Excited levels of the isochrone potential, bounded by tangent power laws

In the continuum in three dimensions, H = −½∇² + V(r) (ħ = 1, unit mass), with V(r) = −1/(1 + √(1 + r²)). A level (n,ℓ) has n radial nodes and angular momentum ℓ. Bound (0,5), (1,4), (2,2), (3,1), (0,6), (2,3), (1,5), (2,8) and (0,12), with errors relative to each level's binding energy.

Bounds are rounded outwards (lower ones down, upper ones up). Errors and gaps come from the printed numbers.

Here V′ = r/((1 + √(1 + r²))²√(1 + r²)) is positive, and V″ = −(−1 − √(1 + r²) + 2r²√(1 + r²))/((1 + r²)^(3/2) (1 + √(1 + r²))³). If V is a convex function of h(r), each tangent c + a h lies below V and bounds every level from below, by min–max. Concavity gives upper bounds. Any contact radius t is valid. The tables round the best t, and give the tangent's a and c, the level in the potential a h, and the bound that results. Errors are measured from the middle of the node count's intervals, in the last table.

For h = −1/r, rV″ + 2V′ = r(3 + 2r² + 3√(1 + r²))/((1 + r²)^(3/2) (1 + √(1 + r²))³) is positive, so V is convex in h. Then a = t³/((1 + √(1 + t²))²√(1 + t²)) and c = −1/((1 + √(1 + t²))√(1 + t²)). The Coulomb levels give E ≥ c − 0.5a²/N², with N = n + ℓ + 1. This is best where t³V′ = t⁴/((1 + √(1 + t²))²√(1 + t²)) equals N².
level | N | t | a | c | level of a h | lower | error
(0,5) | 6 | 38 | 0.948407 | −0.00067430 | −0.01249272 | −0.013168 | 0.46%
(1,4) | 6 | 38 | 0.94841 | −0.000674 | −0.012493 | −0.01317 | 1.6%
(2,2) | 5 | 27 | 0.9280 | −0.00132 | −0.01722 | −0.0186 | 6.5%
(3,1) | 5 | 27 | 0.9280 | −0.00132 | −0.01722 | −0.0186 | 12%
(0,6) | 7 | 51 | 0.961361 | −0.0003769 | −0.0094308 | −0.009808 | 0.29%
(2,3) | 6 | 38 | 0.94841 | −0.000674 | −0.012493 | −0.01317 | 3.4%
(1,5) | 7 | 51 | 0.961361 | −0.0003769 | −0.0094308 | −0.009808 | 1.0%
(2,8) | 11 | 123 | 0.983839 | −0.0000656 | −0.0039997 | −0.004066 | 0.49%
(0,12) | 13 | 171 | 0.988355 | −0.00003400 | −0.00289008 | −0.0029241 | 0.047%

For h = r², rV″ − V′ = −r³(1 + 3√(1 + r²))/((1 + r²)^(3/2) (1 + √(1 + r²))³) is negative, so V is concave in h. Then a = 0.5/((1 + √(1 + t²))²√(1 + t²)) and c = −1/(1 + √(1 + t²)) − 0.5t²/((1 + √(1 + t²))²√(1 + t²)). The oscillator gives E ≤ c + M√(0.5a), with M = 4n + 2ℓ + 3. This is best where t³V′ = t⁴/((1 + √(1 + t²))²√(1 + t²)) equals 0.25M².
level | M | t | a | c | level of a h | upper | error
(0,5) | 13 | 44 | 5.607×10⁻⁶ | −0.03307 | 0.02177 | −0.0113 | 14%
(1,4) | 15 | 58 | 2.475×10⁻⁶ | −0.02527 | 0.01669 | −0.0085 | 34%
(2,2) | 15 | 58 | 2.475×10⁻⁶ | −0.02527 | 0.01669 | −0.0085 | 51%
(3,1) | 17 | 74 | 1.201×10⁻⁶ | −0.01991 | 0.01317 | −0.0067 | 60%
(0,6) | 15 | 58 | 2.4754×10⁻⁶ | −0.025274 | 0.016688 | −0.00858 | 12%
(2,3) | 17 | 74 | 1.201×10⁻⁶ | −0.01991 | 0.01317 | −0.0067 | 47%
(1,5) | 17 | 74 | 1.2009×10⁻⁶ | −0.019908 | 0.013173 | −0.00673 | 31%
(2,8) | 27 | 184 | 7.9394×10⁻⁸ | −0.008093 | 0.005380 | −0.00271 | 33%
(0,12) | 27 | 184 | 7.9394×10⁻⁸ | −0.008093 | 0.005380 | −0.00271 | 7.3%

A validated node count gives the true levels. They are shown with the gap between the best bounds above, the uncertified mean radius, and the local power 1 + rV″/V′ there:
level | E between | envelope gap | ⟨r⟩ | power
(0,5) | −0.0131080 and −0.0131079 | 14% | 41.2 | −0.95
(1,4) | −0.012957 and −0.012956 | 36% | 46.9 | −0.96
(2,2) | −0.017468 and −0.017467 | 58% | 38.9 | −0.95
(3,1) | −0.016549 and −0.016548 | 72% | 43.3 | −0.95
(0,6) | −0.0097795 and −0.0097794 | 13% | 54.7 | −0.96
(2,3) | −0.012738 and −0.012737 | 51% | 51.9 | −0.96
(1,5) | −0.0097093 and −0.0097092 | 32% | 61.2 | −0.97
(2,8) | −0.0040464 and −0.0040463 | 34% | 148 | −0.99
(0,12) | −0.00292273 and −0.00292272 | 7.3% | 178 | −0.99

Of the eight steps between these levels in order of energy, the envelopes prove (1,5) < (2,8). Convexity in −1/r itself (Baumgartner–Grosse–Martin) puts (1,4) above (0,5), (2,3) above (1,4), (3,1) above (2,2) and (1,5) above (0,6), in fact by 0.00015, 0.00022, 0.00092 and 0.000070. Concavity in r² puts (2,2) below (1,4), (1,4) below (0,6), (3,1) below (2,3) and (2,3) below (1,5), in fact by 0.0045, 0.0032, 0.0038 and 0.0030.